Temple and Lehmann bounds for a sum of inverse powers in the s wave

In the continuum in three dimensions, H = −∇² + V(r) (ħ = 1, mass ½), with V(r) = −4/√r + 0.5/r. Bound the lowest level E with ℓ = 0, using N-term polynomials in r times r e^(−0.8r) or in r² times r e^(−0.2r²) as reduced radial functions. Errors are relative to the binding energy.

Bounds are rounded outwards (lower ones down, upper ones up), and Temple's parameter ρ is rounded down. Errors and the gap come from the printed numbers.

Temple's bound, E ≥ ⟨H⟩ − σ²/(ρ − ⟨H⟩) with σ² = ⟨H²⟩ − ⟨H⟩², follows from (H − E)(H − ρ) ≥ 0. It needs a ρ above ⟨H⟩ and no higher than the rest of this sector's spectrum. Interval arithmetic shows V ≥ −1.1941 − 2.85/r. That Coulomb potential, a constant plus −b/r with b = 2.85, adds −b²/(2n + 2)² to that constant for n nodes. It therefore has its second level at −1.1941 − (2.85/4)² ≈ −1.7018, so take ρ = −1.71. For reference, node counting gives −2.3448190 < E < −2.3448189. The tables give the N-term Ritz upper bound, that state's variance and Temple bound, and Lehmann's lower bound. Brackets give errors from the middle of the node count's interval.

For u = r e^(−0.8r), Hu/u = 2.1/r − 4/√r − 0.64. ⟨1/r⟩ = 4/5 = 0.8 and ⟨1/√r⟩ = 3√10 √π/20 ≈ 0.8407487, so ⟨H⟩ ≈ −2.32299. The square is 4.41/r² − 16.8/r^(3/2) + 13.312/r + 5.12/√r + 0.4096, so ⟨H²⟩ ≈ 5.6448 − 15.0662 + 10.6496 + 4.3046 + 0.4096 ≈ 5.9424 and σ² ≈ 0.5461. Temple subtracts 0.5461/0.6130 ≈ 0.8909.
With u normalized and ru added, the matrices of 1, H and H² are S ≈ [[1, 1.875], [1.875, 4.6875]], H ≈ [[−2.32299, −4.35468], [−4.35468, −9.55711]] and G ≈ [[5.94242, 9.31501], [9.31501, 21.8505]]. From the unrounded entries, Ritz's equation is λ² + 3.51241λ + 2.76300 ≈ 0. Lehmann's bound, the best Temple bound in the span, is the root below ρ of det(G − ρH − λ(H − ρS)), here λ² − 5.67277λ − 19.6797 ≈ 0.
N | Ritz | its σ² | its Temple bound | Lehmann
1 | −2.322 (0.97%) | 0.546 | −3.22 (37%) | −3.22 (37%)
2 | −2.322 (0.97%) | 0.549 | −3.22 (37%) | −2.430 (3.6%)
3 | −2.3390 (0.25%) | 0.182 | −2.63 (12%) | −2.395 (2.1%)
4 | −2.34394 (0.037%) | 0.0539 | −2.429 (3.6%) | −2.366 (0.90%)
6 | −2.344774 (0.0019%) | 0.0140 | −2.367 (0.95%) | −2.3527 (0.34%)
8 | −2.344803 (0.00068%) | 0.00858 | −2.359 (0.60%) | −2.3497 (0.21%)
At N = 8 (90 ms), the Ritz state's innermost 1% of probability carries 99% of σ², and its outermost 1% carries under 1%. The node count's ρ = −1.496 would take Lehmann's bound to −2.3460 (0.050%).

For u = r e^(−0.2r²), Hu/u = 0.5/r − 4/√r + 1.2 − 0.16r². ⟨1/r⟩ = 0.4√10/√π ≈ 0.7136496, ⟨1/√r⟩ ≈ 0.8133756 and ⟨r²⟩ = 15/4 = 3.75, so ⟨H⟩ ≈ −2.296678. The square is 0.25/r² − 4/r^(3/2) + 17.2/r − 9.6/√r + 1.44 − 0.16r + 1.28r^(3/2) − 0.384r² + 0.0256r⁴, so ⟨H²⟩ ≈ 0.200000 − 2.781915 + 12.274774 − 7.808406 + 1.440000 − 0.285460 + 3.253502 − 1.440000 + 0.600000 ≈ 5.45250 and σ² ≈ 0.17777. Temple subtracts 0.17777/0.58668 ≈ 0.3030.
Adding r²u gives S ≈ [[1, 3.75], [3.75, 23.4375]], H ≈ [[−2.29668, −8.52513], [−8.52513, −42.4177]] and G ≈ [[5.4525, 19.9831], [19.9831, 88.9127]]. From the unrounded entries, Ritz's equation is λ² + 3.44614λ + 2.63913 ≈ 0. Lehmann's is λ² + 3.12583λ + 1.37026 ≈ 0.
N | Ritz | its σ² | its Temple bound | Lehmann
1 | −2.296 (2.1%) | 0.178 | −2.60 (11%) | −2.60 (11%)
2 | −2.297 (2.0%) | 0.180 | −2.61 (11%) | −2.60 (11%)
3 | −2.331 (0.59%) | 0.107 | −2.51 (7.0%) | −2.48 (5.8%)
4 | −2.333 (0.50%) | 0.0975 | −2.49 (6.2%) | −2.47 (5.3%)
6 | −2.3402 (0.20%) | 0.0641 | −2.442 (4.1%) | −2.429 (3.6%)
8 | −2.3424 (0.10%) | 0.0461 | −2.416 (3.0%) | −2.407 (2.7%)
At N = 8 (0.1 s), the Ritz state's innermost 1% of probability carries 54% of σ², and its outermost 1% carries 3%.

With ρ = −1.71, the tables give at best −2.3497 ≤ E ≤ −2.344803, a gap of 0.21%.